Forces and potentials from energy bounds for ¹A′ and ³A′ in BeLiHe⁷⁺ (equilateral triangle, R = 0.8 bohr)

Two electrons move in the continuum around fixed nuclei: Be, Li and He form an equilateral triangle of side R, where R = 0.8. In atomic units Ĥ = h₁ + h₂ + 1/r₁₂, with h = −∇²/2 − 4/r_Be − 3/r_Li − 2/r_He. Energies omit the nuclear repulsion, 6/0.8 + 8/0.8 + 12/0.8 = 32.5. The point group is Cs, with Be at (0.39, 0, 0), Li at (−0.35, 0.32, 0) and He at (−0.25, −0.48, 0). In each of the sectors ¹A′ (totally symmetric) and ³A′, the levels are E₀ ≤ E₁ ≤ …, with each multiplet counted once. What does an enclosure of E₀ prove about the exact state?

Bounds are rounded outwards (lower ones and ρ down, upper ones up), and the factor 2λ + 2c − s is rounded up. Relative widths come from the printed numbers.

Certified lower bounds on the levels of h include −14.820 (1a′), −10.748 (2a′), −8.554 (3a′) and −5.720 (4a′). Their sums bound the levels of Ĥ, as the repulsion is positive. Bazley's projection, 1/r₁₂ ≥ (Q r₁₂ Q)⁻¹ with Q spanned by the pairs of 37 orbitals, restores part of it:

sector | some low configurations without repulsion | Bazley's E₀ ≥ | Bazley's E₁ ≥
¹A′ | (1a′)² −29.640, 1a′ 2a′ −25.568, 1a′ 3a′ −23.374 | −27.690 | −23.717
³A′ | 1a′ 2a′ −25.568, 1a′ 3a′ −23.374, 1a′ 4a′ −20.540 | −24.374 | −22.247

A normalized ψ of K correlated Gaussians has λ = ⟨Ĥ⟩ and r = (Ĥ − λ)ψ. Even with half its kinetic energy, h is certified to stay above −24. So with T the electrons' kinetic energy and any s > 0, Ĥ + c ≥ (T + s)/2 for c = 48 + s/2. Given ρ ≤ E₁ and μ ≥ ⟨r|(Ĥ + c)⁻¹|r⟩, the weighted Temple inequality bounds λ − E₀ by ε = μ(ρ + c)/(ρ − λ). Where Bazley's bound on E₀ is closer, ε is the distance to that. The part χ of ψ orthogonal to the exact state lies above ρ and has ⟨χ|Ĥ − E₀|χ⟩ ≤ ε, so ‖χ‖² ≤ b = ε/(ρ − λ) and ⟨χ|T|χ⟩ ≤ τ = 2ε + (2λ + 2c − s)b. By hydrogen's inequality ⟨χ|1/r|χ⟩ ≤ ‖χ‖‖∇χ‖, its 1/r₁₂ is at most √(bτ), and its Σ1/r over both electrons twice that. For an operator A ≥ 0, √⟨A⟩ obeys the triangle inequality, so the exact mean lies between the two values (√⟨ψ|A|ψ⟩ ± √⟨χ|A|χ⟩)², once the larger is divided by 1 − b. Each step is rounded outwards, with μ covering the rounding of λ, and each ± has one more unit in its last digit for the rounding of the root before it.

¹A′ has ρ = −23.717, s = 10 and c = 53. Some smaller bases give:

K | λ | μ | ε | b | τ | √(T in ψ) ± √τ | exact T
32 | −27.534 | 0.0137 | 0.106 | 0.0278 | 1.36 | 3.57 ± 1.18 | [5, 24]
64 | −27.5394 | 0.00207 | 0.0159 | 0.00416 | 0.203 | 3.566 ± 0.452 | [9.6, 16.3]
128 | −27.54012 | 0.000247 | 0.00190 | 0.000497 | 0.0242 | 3.566 ± 0.157 | [11.6, 13.9]

At K = 256 (23 s), λ = −27.540203 and μ = 2.98×10⁻⁵. Rounding up, ε = 0.000229, b = 0.000229/3.823203 = 5.99×10⁻⁵, τ = 2·0.000229 + 40.92·5.99×10⁻⁵ = 0.00291 and √(bτ) = 0.000418.

A | mean in ψ | its root ± √(bound in χ) | exact mean | relative width
T | 12.71478 | 3.5658 ± 0.0541 | [12.33, 13.11] | 6.1%
1/r₁₂ | 1.94156 | 1.3934 ± 0.0206 | [1.88, 2.00] | 6.2%
Σ1/r_Be | 6.37466 | 2.5248 ± 0.0291 | [6.22, 6.53] | 4.9%
Σ1/r_Li | 3.58305 | 1.8929 ± 0.0291 | [3.47, 3.70] | 6.4%
Σ1/r_He | 2.97438 | 1.7246 ± 0.0291 | [2.87, 3.08] | 7.1%

³A′ has ρ = −22.247, s = 10 and c = 53. Some smaller bases give:

K | λ | μ | ε | b | τ | √(T in ψ) ± √τ | exact T
32 | −24.328 | 0.0163 | 0.046 | 0.0222 | 1.15 | 3.92 ± 1.09 | [8, 26]
64 | −24.3346 | 0.00239 | 0.0353 | 0.0170 | 0.876 | 3.916 ± 0.937 | [8, 24]
128 | −24.33554 | 0.000295 | 0.00435 | 0.00209 | 0.108 | 3.916 ± 0.330 | [12.8, 18.1]

At K = 256 (22 s), λ = −24.335641 and μ = 3.92×10⁻⁵. Rounding up, ε = 0.000578, b = 0.000578/2.088641 = 0.000277, τ = 2·0.000578 + 47.33·0.000277 = 0.0143 and √(bτ) = 0.00200.

A | mean in ψ | its root ± √(bound in χ) | exact mean | relative width
T | 15.3355 | 3.916 ± 0.121 | [14.4, 16.4] | 13%
1/r₁₂ | 1.19378 | 1.0926 ± 0.0449 | [1.09, 1.30] | 18%
Σ1/r_Be | 5.49735 | 2.3446 ± 0.0634 | [5.20, 5.81] | 11%
Σ1/r_Li | 4.42622 | 2.1039 ± 0.0634 | [4.16, 4.70] | 12%
Σ1/r_He | 2.79840 | 1.6728 ± 0.0634 | [2.59, 3.02] | 15%

The total energy E is E₀ ∈ [λ − ε, λ] plus the centres' own 32.5. The virial theorem gives the force on a uniform stretch, −R dE/dR = E + ⟨T⟩:

state | E | E + ⟨T⟩ | dE/dR | the frame tends to
¹A′ | [4.9595, 4.9598] | [17.2895, 18.0698] | [−22.59, −21.61] | expand
³A′ | [8.1637, 8.1644] | [22.5637, 24.5644] | [−30.8, −28.2] | expand

The exact means are ordered (with overlapping ones in braces) as follows.
T: ¹A′ < ³A′
1/r₁₂: ³A′ < ¹A′
Σ1/r_Be: ³A′ < ¹A′
Σ1/r_Li: ¹A′ < ³A′
Σ1/r_He: {³A′, ¹A′}